A Delsarte–Yudin test of a cyclic code of length 21 and dimension 7 over GF(2) as a ground state of 1/r² on S²⁰

N = 128 classical particles lie on the unit sphere in ℝ²¹, and r is the chord between two. The energy E sums 1/r² over all 8128 pairs, and E₀ is its minimum. The candidate is the sequences of length 21 over GF(2) that obey the linear recurrence with characteristic polynomial z⁷ + z⁶ + z⁵ + z⁴ + z³ + 1, with each symbol replaced by ±1 and the whole vector normalized.

Bounds are rounded outwards (lower ones down, upper ones up). Unlike other decimals, differences from a bound (also as percentages) use its printed value, and shares of the slack are rounded so that they add up.

Words that differ in w places have the inner product 1 − (2/21)w. The code is linear, and listing it gives each word's partners as 21 at w = 8, 42 at w = 9, 42 at w = 12, 21 at w = 13, 1 at w = 21.

With t = x·y = 1 − r²/2, a pair has f(t) = 1/(2 − 2t). The zonal polynomials of S²⁰ are P₁ = t, P₂ = (21t² − 1)/20, P₃ = (23t³ − 3t)/20, P₄ = (575t⁴ − 138t² + 3)/440, … Decimals are calculated from unrounded values, and then rounded.
t | partners n | f | P₂ | P₃ | P₄
−1 | 1 | 1/4 | 1 | −1 | 1
−5/21 | 21 | 21/52 | 1/105 | 187/9261 | −0.0067620
−1/7 | 42 | 7/16 | −1/35 | 31/1715 | 127/132055
1/7 | 42 | 7/12 | −1/35 | −31/1715 | 127/132055
5/21 | 21 | 21/32 | 1/105 | −187/9261 | −0.0067620
So E/N = ½ Σ n f = 27201/832. The candidate's structure factors S_k = 1 + Σ n P_k are S₁ = 0, S₂ = 0, S₃ = 0, S₄ = 16640/9261, so it's a 3-design. Any configuration's S_k are sums of squares, and for h = Σ c_k P_k,
2E/N = 128c₀ − h(1) + Σ n (f − h) + Σ_(k≥1) c_k S_k.
A bound needs h ≤ f and c₁, c₂, … ≥ 0.

In an ideal 3-design, the 127 partners would have Σt = −1, Σt² = 107/21, Σt³ = −1. Gauss quadrature puts them at the roots of 1113t² + 210t − 43, that is at −0.3124, 0.1237, with weights 38.32, 88.68. Let h touch f nearby. The divided differences of f at −1/3, −1/3, 1/7, 1/7 are
order 0: 3/8, 3/8, 7/12, 7/12
order 1: 9/32, 7/16, 49/72
order 2: 21/64, 49/96
order 3: 49/128
Newton's products expand as
t + 1/3 = 1/3 + P₁
(t + 1/3)² = 10/63 + (2/3) P₁ + (20/21) P₂
(t + 1/3)²(t − 1/7) = 4/441 + (212/1449) P₁ + (220/441) P₂ + (20/23) P₃
So h = 151/288 + (3683/6624) P₁ + (145/288) P₂ + (245/736) P₃. The slack f − h = (49/128)(t + 1/3)²(t − 1/7)²/(1 − t) is nonnegative on [−1, 1). Hence E₀/N ≥ (128c₀ − h(1))/2 = (128 × 151/288 − 23/12)/2, and
32.5972 ≤ E₀/N ≤ 32.6936.

These bounds differ by 0.0964, which is 12% of the 0.820 saved over random positions. Of the slack, 57.7% comes from t = −1, 4.5% from t = −5/21, 21.6% from t = −1/7 and 16.2% from t = 5/21. The candidate is not a ground state: numerical descent reaches a verified E/N ≤ 32.6238, which is below the candidate's E/N by 0.0697, or 72% of the gap. So 32.5972 ≤ E₀/N ≤ 32.6238.

Lower degrees give 31.5 (degree 1, contacts at −0.008) and 32.15 (degree 2, contacts at −1, 0.033).